Closing an energy window from both sides: 6 electrons in 6 orbitals of carbonyl ylide with its C3–H7 bond stretched to 1.45 Å

Carbonyl ylide (C₂H₄O, SMILES C=[O+][CH2-], with its heavy atoms numbered from the left), with its C3–H7 bond stretched from 1.07 to 1.45 Å. Bond lengths in Å: C1–O 1.28; O–C3 1.29; C3–H6 1.08. We keep 6 electrons in 6 localized RHF/6-31G orbitals, and freeze the other 18. Filled in the mean field: 1 = σ(C3–H6), 2 = σ(C3–H7), 3 = p(C1) − p(C3). Empty: 4 = π*(C1–O–C3), 5 = σ*(C3–H7), 6 = σ*(C3–H6).

H = Σ h_pq E_pq + ½ Σ (pq|rs)(E_pq E_rs − δ_qr E_ps), where E_pq = a_p†a_q + b_p†b_q, and a and b annihilate up and down electrons. Our bounds are for this finite model, defined by these rounded integrals, with h_pq = h_qp, (pq|rs) = (qp|rs) = (rs|pq) and all others zero. Repulsion integrals under 10 were replaced by their mean field. All energies are in millihartree.
h11 = −2815, h22 = −2435, h33 = −1864, h44 = −1749, h55 = −1953, h66 = −1856, h12 = −110, h15 = −26, h16 = −270, h25 = −346, h26 = −32, h34 = 448, h56 = −55
(11|11) = 699, (11|22) = 366, (11|33) = 340, (11|44) = 345, (11|55) = 377, (11|66) = 645, (22|22) = 579, (22|33) = 300, (22|44) = 305, (22|55) = 565, (22|66) = 365, (33|33) = 382, (33|44) = 385, (33|55) = 302, (33|66) = 329, (44|44) = 446, (44|55) = 312, (44|66) = 338, (55|55) = 593, (55|66) = 376, (66|66) = 647
(12|12) = 15, (13|13) = 25, (14|14) = 22, (15|15) = 20, (16|16) = 155, (23|23) = 19, (24|24) = 15, (25|25) = 163, (26|26) = 18, (34|34) = 138, (35|35) = 13, (36|36) = 13, (45|45) = 12, (46|46) = 13, (56|56) = 19
(11|15) = −22, (11|16) = 16, (11|25) = 108, (11|26) = 34, (11|34) = −128, (22|12) = 24, (22|15) = 32, (22|16) = 76, (22|25) = 13, (22|26) = −16, (22|34) = −117, (33|16) = 59, (33|25) = 73, (33|56) = −13, (44|16) = 65, (44|25) = 79, (44|56) = −19, (55|12) = 18, (55|15) = 27, (55|16) = 86, (55|26) = −17, (55|34) = −117, (66|15) = −21, (66|16) = −12, (66|25) = 109, (66|26) = 29, (66|34) = −120
(12|15) = 15, (12|16) = 19, (12|25) = 15, (12|34) = −12, (13|14) = −24, (13|23) = 13, (13|24) = −12, (13|36) = 16, (13|46) = −16, (14|23) = −12, (14|24) = 11, (14|36) = −15, (14|46) = 15, (15|56) = 13, (16|25) = 40, (16|26) = −15, (16|34) = −43, (16|56) = −17, (23|24) = −17, (23|35) = 14, (23|45) = −14, (24|35) = −13, (24|45) = 12, (25|34) = −44, (25|56) = −15, (26|56) = 15, (35|45) = −12, (36|46) = −13

We want a narrow window on the energy E of the lowest singlet. Is the lower bound or the trial state more at fault? The variational 2-RDM (two-electron reduced density matrix) lower bound, or bootstrap, is a semidefinite program. Its unknowns are the one- and two-body moments (expectation values), and it minimizes ⟨H⟩ under conditions that the true state meets. The moments that it finds, the minimizer, need not be those of any state. They can be taken real, and averaged over spin rotations and the changes of orbitals' signs that leave H unchanged. We start with the sum rules ⟨N⟩ = 6, ⟨E_pq N⟩ = 6⟨E_pq⟩ and ⟨S²⟩ = 0, and with ⟨O†O⟩ ≥ 0 for every O that removes two electrons (the P condition), adds two (Q) or moves one (G). At each step we try further conditions, going on to larger ones, up to a limit, if none gains much. We shortlist them by their results, and from that list keep the cheapest that gains at least three quarters as much as the best. We then try some larger trial states, and take the smallest that would gain more than that condition did. As if full CI were out of reach, we allow at most 148 coefficients.

For orbital 1, say, α1 = a1†a1, β1 = b1†b1, α1′ = 1 − α1, n1 = E11, m1 = 2 − n1, S1 is its spin, and z1, s1 and d1 project on zero, single and double occupation. A configuration lists the number of electrons in each orbital. The upper bound comes from a cheap configuration-interaction (CI) trial state, here CI in the configurations 222000, 220200, 202020 and 022002, at −8742.819. Its main configurations, with their weights rounded down, are 222000 88.3%, 220200 9.1%, 202020 1.8%, 022002 0.57%. We start from the minimizer's likeliest configuration, and add others, now and later, in order of their gains in perturbation theory. Numbers are computed in floating point unless they are called proved. Proved bounds are rounded outwards. Unproved energies and gains can be off by 1 in their last digit, as we round them so that they add up. Working uses the printed numbers, an expectation value given without working uses the unrounded moments, and a 0 may be a small number rounded.

Step 1. P, Q and G give −8764.250, which leaves a gap of 21.431. We show a few of the moments, rounded, in units of 10⁻⁵. We mostly pick ones that differ a lot from the trial state's, or that a test below depends on.
moment | meaning | trial state | minimizer
d6 | σ*(C3–H6) doubly occupied | 578 | 986
z2 | σ(C3–H7) empty | 1896 | 2810
m2m3 | holes in σ(C3–H7) times holes in orbital 3 | 0 | 3682
m3n5 | holes in orbital 3 times electrons in σ*(C3–H7) | 0 | 3855
S4·S6 | spin correlation of π*(C1–O–C3) and σ*(C3–H6) | 0 | −115
E32E54 | electrons from σ(C3–H7) to orbital 3 and from π*(C1–O–C3) to σ*(C3–H7) | 0 | 9052
E42E53 | electrons from σ(C3–H7) to π*(C1–O–C3) and from orbital 3 to σ*(C3–H7) | 0 | 11041
Against the trial state, the minimizer changes the terms of H that move no electrons by +25.88. Among the others, it saves most on moving two electrons from σ(C3–H7) and orbital 3 to π*(C1–O–C3) and σ*(C3–H7) (−9.82), then a pair from σ(C3–H7) to σ*(C3–H7) (−9.62), then two electrons from σ(C3–H6) and orbital 3 to π*(C1–O–C3) and σ*(C3–H6) (−7.11).
With K = n4 + n5 + n6 electrons excited, ⟨K(K − 1)⟩/⟨K⟩ would be 1 for double excitations alone. It is 1.00 in the trial state and 1.42 in the minimizer, whose excitations come in larger bunches.

Erdahl's T1 condition is ⟨O†O + OO†⟩ ≥ 0 for any sum O of products of three annihilators. The three-body terms cancel. T2 is like T1, but for products of a creator followed by two annihilators. The negative eigenvalues of the whole T1 matrix, over spin orbitals, add up to −17108 in those units, with most weight on products of the orbitals 245 (10%), 235 (10%), 234 (9%) and 345 (9%). Those of T2 add up to −90916, led by 4†34 (4%), 2†24 (3%), 3†34 (3%) and 2†23 (3%).

To find the numbered tests, we scan thousands of simple inequalities at the minimizer, and pick a few that it breaks, favouring short ones with a large estimated gain.

(1) W = 3 S4·S6 + 2 S1·S6 vanishes unless σ*(C3–H6) has an unpaired electron. If only orbital 4 has one too, W ≥ −9/4, and if only 1 has, W ≥ −3/2. If both have, W is 5/4 in the quartet and −5/4 ± ½√7 in the doublets. So, rounding down, W ≥ −(21/8) s6.
⟨(21/8) s6 + 3 S4·S6 + 2 S1·S6⟩ = (21/8)(113) + 3(−115) + 2(−66) ≈ −180, which is impossible. The trial state gives 0.

(2) This tests the amplitude for moving two electrons from σ(C3–H7) and π*(C1–O–C3) to orbital 3 and σ*(C3–H7) with the T2 operators u = b2†a2a5, v = b3†a2a4 and w = b4†a2a3, writing (u,v) for ⟨u†v + vu†⟩.
(u,u) = ⟨α2β2′α5 + α2′β2α5′⟩ = ⟨α2′ − α2′β2′ − α2′α5 + β2′α5⟩ = 2894 − 2810 − 2884 + 2866 = 66
(v,v) = ⟨α2β3′α4 + α2′β3α4′⟩ = ⟨α2′ − α2′β3′ − α2′α4 + β3′α4⟩ = 2894 − 977 − 869 + 10830 = 11878
(w,w) = ⟨α2α3β4′ + α2′α3′β4⟩ = ⟨1 − α2′ − α3′ − β4 + α2′α3′ + α2′β4 + α3′β4⟩ = 100000 − 2894 − 10985 − 10922 + 864 + 890 + 10830 = 87783
(u,v) = ⟨−a5†b3†b2a4⟩ = −2368
(u,w) = ⟨−a5†b4†b2a3⟩ = −4996
(v,w) = ⟨−a4†b4†b3a3⟩ = 30620
For O = 13u + 5v − w, (O,O) = 169(66) + 25(11878) + 87783 + 130(−2368) − 26(−4996) − 10(30620) = −88257, which is impossible. The trial state gives 80763.

T2′ extends T2 by letting each of its two squares add its own single annihilators, on any of the same orbitals, to O. Braces limit O to some orbitals. Three sets in braces give the orbitals for each of O's three factors. We can ask that a few orbitals have a positive reduced density matrix, with only the electron numbers and spins that the other orbitals can complete. Its higher moments are new unknowns, shared with any other condition on those orbitals.
A condition's cost is its number of Lagrange multipliers: one for an equation or inequality, and r(r + 1)/2 for each spin block with r rows, which makes 2034 for P, Q and G. Its least eigenvalue is that of its matrix at the current minimizer, in the moments' units, with a row for each distinct product of operators. Its gain is the rise in the bound when we add it and solve again. A density matrix has a row for each allowed state. Higher moments are chosen to make the least eigenvalue as large as possible, even where kept conditions share them.
To search for good orbitals for a type of condition, we estimate the gains of many choices, solve with up to three of the most promising, and list the best. Other candidates may just take the orbitals of a numbered test. In all we solve with 15 conditions, and list 7.
condition | cost | least eigenvalue | gain
(1) alone | 1 | – | 0.039
T2′ on {1,3} | 81 | −27 | 0.014
density matrix of {1,2,6} | 105 | −22 | 0.483
density matrix of {1,4,6} | 105 | −4.7 | 0.078
T2′ on {3,4}†{2}{2,5} | 108 | −601 | 0.745
T2 on {2,5}†{2,5}{3,4} | 172 | −1083 | 1.678
T2 on {2,3,4}†{2}{3,4,5} | 216 | −454 | 1.062
We keep T2 on {2,5}†{2,5}{3,4}, and the gap falls to 19.753.

We can also lower the upper bound. The trial state has 4 coefficients, one for each spin-adapted configuration, and we try some with more.
trial state | coefficients | fall in energy
CISD (up to two electrons moved from 222000) | 55 | 8.802
multireference CISD (up to two electrons moved from 222000 or 220200) | 85 | 14.505
multireference CISD (up to two electrons moved from 222000, 220200 or 202020) | 112 | 15.187
CISDT (up to three electrons moved from 222000) | 120 | 8.948
We move to CISD (up to two electrons moved from 222000), at −8751.621, and the gap falls to 10.951.

Step 2.
moment | meaning | trial state | minimizer
d4 | π*(C1–O–C3) doubly occupied | 8485 | 10342
d6 | σ*(C3–H6) doubly occupied | 596 | 1007
m3 | holes in orbital 3 | 17711 | 21588
n4 | electrons in π*(C1–O–C3) | 17720 | 21379
E52² | a pair from σ(C3–H7) to σ*(C3–H7) | −25497 | −30339
⟨K(K − 1)⟩/⟨K⟩ is 1.24, against 1.00 in the trial state.

The negative eigenvalues of T1 add up to −11387, led by 136 (10%), 126 (9%), 134 (8%) and 146 (8%). Those of T2 add up to −54353, led by 4†34 (4%), 3†25 (3%), 4†16 (3%) and 3†16 (3%).

(3) This tests the amplitude for moving two electrons from σ(C3–H6) and π*(C1–O–C3) to orbital 3 and σ*(C3–H6) with the T2 operators u = b6†a1a6 and v = b4†a3a6.
(u,u) = ⟨α1α6β6′ + α1′α6′β6⟩ = ⟨α6 − α1′α6 + α1′β6 − α6β6⟩ = 1062 − 1029 + 981 − 1007 = 7
(v,v) = ⟨α3β4′α6 + α3′β4α6′⟩ = ⟨α6 + α3′β4 − α3′α6 − β4α6⟩ = 1062 + 10541 − 359 − 446 = 10798
(u,v) = ⟨−a3†b6†b4a1⟩ = −1324
For O = 10u + v, (O,O) = 100(7) + 10798 + 20(−1324) = −14982, which is impossible. The trial state gives 3628.

(4) X = β4 + β5 + β6 − α4 − α6 takes integer values, so X(X − 1) ≥ 0.
⟨½X(X − 1)⟩ = ⟨α4 + α6 − α4β4 − α4β5 + β4β5 + α4α6 − β4α6 − α4β6 + β4β6 − β5α6 + β5β6 − α6β6⟩ = 10689 + 1062 − 10342 − 638 + 274 + 362 − 446 − 446 + 362 − 209 + 278 − 1007 = −61, which is impossible. The trial state gives 48. Mixing in 61/109 ≈ 56% of the trial state would repair it, so alone it can close at most that much of the gap.

Doublet or quartet limits O to that spin.
We solve with 12 conditions, and list 8.
condition | cost | least eigenvalue | gain
(4) alone | 1 | – | 0.048
T2 on {4,6}†{6}{1,3} | 46 | −154 | 0.275
density matrix of {4,5,6} | 105 | −13 | 0.108
density matrix of {1,2,5} | 105 | −16 | 0.289
quartet T2 on {1,2,6}†{1,4,6}{3,4,6} | 171 | −153 | 0.632
T2 on {2,3,4}†{2}{3,4,5} | 216 | −35 | 0.001
T2′ on {1,2,5} | 606 | −145 | 0.183
T2 on {1,2,5,6}†{1,6}{3,4} | 664 | −497 | 1.194
The last addition has cut the gain of T2 on {2,3,4}†{2}{3,4,5} from 1.062 to 0.001. We keep T2 on {1,2,5,6}†{1,6}{3,4}, and the gap falls to 9.757.

trial state | coefficients | fall in energy
the same CI with 200220, 020202 and 110211 added | 59 | 5.466
the same CI with 200220, 020202, 110211, 002022, 101121, 011112, 210210 and 110202 added | 66 | 6.282
multireference CISD (up to two electrons moved from 222000 or 220200) | 85 | 5.703
CISDT (up to three electrons moved from 222000) | 120 | 0.146
We move to the same CI with 200220, 020202 and 110211 added, at −8757.087, and the gap falls to 4.291.

Step 3. The unit is now 10⁻⁴.
moment | meaning | trial state | minimizer
d6 | σ*(C3–H6) doubly occupied | 68 | 82
m1m2 | holes in σ(C3–H6) times holes in σ(C3–H7) | 14 | 107
m2n6 | holes in σ(C3–H7) times electrons in σ*(C3–H6) | 19 | 115
n4n6 | electrons in π*(C1–O–C3) times electrons in σ*(C3–H6) | 53 | 160
E52² | a pair from σ(C3–H7) to σ*(C3–H7) | −2907 | −3049
Against the trial state, the minimizer changes the terms of H that move no electrons by +6.59. Among the others, it saves most on moving a pair from σ(C3–H7) to σ*(C3–H7) (−2.32), then a pair from σ(C3–H6) to σ*(C3–H6) (−1.90), then two electrons from σ(C3–H7) and orbital 3 to π*(C1–O–C3) and σ*(C3–H7) (−1.77).
⟨K(K − 1)⟩/⟨K⟩ is 1.27, against 1.09 in the trial state.

The negative eigenvalues of T1 add up to −807, led by 334 (9%), 234 (8%), 344 (7%) and 256 (7%). Those of T2 add up to −4271, led by 3†25 (5%), 4†34 (4%), 2†34 (4%) and 3†16 (3%).

(5) X = α3′ + β3′ + α6 − α4 − β4 takes integer values, so X(X − 1) ≥ 0.
⟨½X(X − 1)⟩ = ⟨α4 + β4 + α3′β3′ − α3′α4 − β3′α4 − α3′β4 − β3′β4 + α3′α6 + β3′α6 + α4β4 − α4α6 − β4α6⟩ = 1056 + 1056 + 1019 − 1035 − 1043 − 1043 − 1035 + 34 + 35 + 1018 − 33 − 47 = −18, which is impossible. The trial state gives 4.3. So alone it can close at most 18/22.3 ≈ 81% of the gap.

(6) This tests the amplitude for moving two electrons from σ(C3–H6) and σ*(C3–H7) to σ(C3–H7) and σ*(C3–H6) with the T2 operators u = b4†a4a5, v = b6†a5a6 and w = b1†a2a6.
(u,u) = ⟨α4β4′α5 + α4′β4α5′⟩ = ⟨β4 − α4β4 + α4α5 − β4α5⟩ = 1056 − 1018 + 42 − 78 = 2
(v,v) = ⟨α5α6β6′ + α5′α6′β6⟩ = ⟨β6 + α5α6 − α5β6 − α6β6⟩ = 100 + 26 − 20 − 82 = 24
(w,w) = ⟨β1′α2α6 + β1α2′α6′⟩ = ⟨α2′ − β1′α2′ + β1′α6 − α2′α6⟩ = 286 − 25 + 87 − 31 = 317
(u,v) = ⟨a4†b6†b4a6⟩ = 15
(u,w) = 0
(v,w) = ⟨−a2†b6†b1a5⟩ = −68
For O = 6u − 5v − w, (O,O) = 36(2) + 25(24) + 317 − 60(15) − 12(0) + 10(−68) = −591, which is impossible. The trial state gives 100.

We solve with 16 conditions, and list 9.
condition | cost | least eigenvalue | gain
(5) alone | 1 | – | 0.043
(6) with any coefficients | 6 | −9.2 | 0.298
(5) for every choice of orbitals | 60 | – | 0.045
T2′ on {2,5}†{3,4}{3,4} | 139 | −16 | 0.214
T2 on {1,2,5,6}†{3,4}{3,4} | 146 | −23 | 0.329
quartet T2 on {1,2,6}†{1,4,6}{3,4,6} | 171 | 0.17 | 0.000
T1 on {1,2,5,6} | 220 | −24 | 0.729
T2 on {1,4,6}†{2,5}{4,6} | 378 | −9.2 | 0.306
density matrix of {1,2,3,4} | 860 | −1.3 | 1.108
We keep the density matrix of {1,2,3,4}, and the gap falls to 3.183.

trial state | coefficients | fall in energy
the same CI with 002022, 101121 and 011112 added | 64 | 0.721
the same CI with 002022, 101121, 011112, 110202, 000222, 210210, 120201 and 200211 added | 69 | 0.953
CI with at most two singly occupied orbitals | 110 | −7.132
multireference CISD (up to two electrons moved from 222000, 220200 or 202020) | 112 | 0.919
The condition gained more, so the trial state stays.

Step 4.
moment | meaning | trial state | minimizer
z2 | σ(C3–H7) empty | 222 | 243
m1n5 | holes in σ(C3–H6) times electrons in σ*(C3–H7) | 16 | 110
n5n6 | electrons in σ*(C3–H7) times electrons in σ*(C3–H6) | 11 | 99
S2·S3 | spin correlation of σ(C3–H7) and orbital 3 | −44 | −52
E52² | a pair from σ(C3–H7) to σ*(C3–H7) | −2907 | −3034

The negative eigenvalues of T1 add up to −379, led by 245 (11%), 136 (8%), 345 (8%) and 225 (6%). Those of T2 add up to −1988, led by 4†34 (4%), 3†25 (4%), 3†34 (4%) and 5†16 (4%).

(7) This tests the amplitude for moving two electrons from σ(C3–H6) and σ*(C3–H7) to σ(C3–H7) and σ*(C3–H6) with the T2 operators u = b2†a1a2, v = b3†a1a3 and w = b5†a2a6.
(u,u) = ⟨α1α2β2′ + α1′α2′β2⟩ = ⟨β2′ + α1′α2′ − α1′β2′ − α2′β2′⟩ = 285 + 26 − 24 − 243 = 44
(v,v) = ⟨α1α3β3′ + α1′α3′β3⟩ = ⟨β3′ + α1′α3′ − α1′β3′ − α3′β3′⟩ = 1064 + 19 − 32 − 1019 = 32
(w,w) = ⟨α2β5′α6 + α2′β5α6′⟩ = ⟨α6 + α2′β5 − α2′α6 − β5α6⟩ = 97 + 260 − 27 − 23 = 307
(u,v) = ⟨−a2†b3†b2a3⟩ = −35
(u,w) = ⟨a6†b2†b5a1⟩ = 63
(v,w) = 0
For O = 5u + 5v − w, (O,O) = 25(44) + 25(32) + 307 + 50(−35) − 10(63) − 10(0) = −173, which is impossible. The trial state gives 81. So alone it can close at most 173/254 ≈ 68% of the gap.

We solve with 13 conditions, and list 7.
condition | cost | least eigenvalue | gain
(7) alone | 1 | – | 0.038
T1 on {1,2,5,6} | 220 | −15 | 0.406
T2′ on {2,3}†{2,3}{4,5} | 336 | −8.7 | 0.005
T2 on {2,3,5}†{1,6}{2,3} | 378 | −3.6 | 0.050
T1 on {1,2,3,5,6} | 875 | −16 | 0.611
T2 on {4,5,6}†{1,2}{2,4,5,6} | 1266 | −8.3 | 0.127
quartet T2 on {2,3,4,5,6}†{1,4,5,6}{2,4,5,6} | 1275 | −11 | 0.316
We keep T1 on {1,2,3,5,6}, and the gap falls to 2.572.

trial state | coefficients | fall in energy
the same CI with 002022, 101121 and 011112 added | 64 | 0.721
the same CI with 002022, 101121, 011112, 110202, 000222, 210210, 120201 and 200211 added | 69 | 0.953
multireference CISD (up to two electrons moved from 222000 or 220200) | 85 | 0.237
multireference CISD (up to two electrons moved from 222000, 220200 or 202020) | 112 | 0.919
We move to the same CI with 002022, 101121 and 011112 added, at −8757.808, and the gap falls to 1.851.

Step 5.
moment | meaning | trial state | minimizer
m1n5 | holes in σ(C3–H6) times electrons in σ*(C3–H7) | 25 | 77
m2n6 | holes in σ(C3–H7) times electrons in σ*(C3–H6) | 28 | 75
n5n6 | electrons in σ*(C3–H7) times electrons in σ*(C3–H6) | 20 | 72
E52² | a pair from σ(C3–H7) to σ*(C3–H7) | −2968 | −3017
E52E43 | electrons from σ(C3–H7) to σ*(C3–H7) and from orbital 3 to π*(C1–O–C3) | 726 | 886
Against the trial state, the minimizer changes the terms of H that move no electrons by +3.62. Among the others, it saves most on moving two electrons from σ(C3–H7) and orbital 3 to π*(C1–O–C3) and σ*(C3–H7) (−1.43), then a pair from σ(C3–H7) to σ*(C3–H7) (−0.81), then two electrons from σ(C3–H6) and σ(C3–H7) to σ*(C3–H7) and σ*(C3–H6) (−0.75).

The negative eigenvalues of T1 add up to −293, led by 345 (11%), 234 (10%), 344 (8%) and 334 (8%). Those of T2 add up to −1496, led by 4†34 (5%), 3†25 (5%), 4†25 (5%) and 3†34 (5%).

We solve with 12 conditions, and list 5.
condition | cost | least eigenvalue | gain
T1 on {2,3,4,5} | 220 | −15 | 0.058
T1 on {1,2,5,6} | 220 | 0 | 0.000
T2 on {2,3,4,5}†{5}{1,2,3} | 378 | −3.6 | 0.002
T2′ on {1,2,3} | 606 | 2.0 | 0.000
density matrix of {1,2,5,6} | 860 | −0.35 | 0.389
We keep the density matrix of {1,2,5,6}, and the gap falls to 1.462.

trial state | coefficients | fall in energy
the same CI with 000222, 110202 and 210210 added | 67 | 0.170
the same CI with 000222, 110202, 210210, 120201, 200211, 102012, 110220 and 111120 added | 73 | 0.306
multireference CISD (up to two electrons moved from 222000, 220200 or 202020) | 112 | 0.198
The condition gained more, so the trial state stays.

We stop here, at our limit of five steps.

These five additions cost 3431. Leaving out each addition in turn would lose 1.236, 0.636, 0.492, 0.030 and 0.389. For comparison, with the last trial state, P, Q and G would leave 1.599 with all of T1 at a cost of 2695, or 0.593 with all of T2′ at a cost of 30201.

For the conditions that we kept, the Lagrange multipliers write H as a constant plus terms with nonnegative expectation values (a sum-of-squares certificate, too long to print). Rounding them and the trial state, checking in exact arithmetic and rounding the result outwards proves −8759.271 ≤ E ≤ −8757.807.
Evaluating the certificate in the trial state shows where the remaining gap is, rounded so as to add up: 0.109 in P, 0.162 in Q, 0.497 in G, 0.122 in T2 on {2,5}†{2,5}{3,4}, 0.099 in T2 on {1,2,5,6}†{1,6}{3,4}, 0.169 in the density matrix of {1,2,3,4}, 0.047 in T1 on {1,2,3,5,6} and 0.257 in the density matrix of {1,2,5,6}. Full CI, which is affordable here, gives −8758.245, so 0.437 of the gap is the trial state's own error.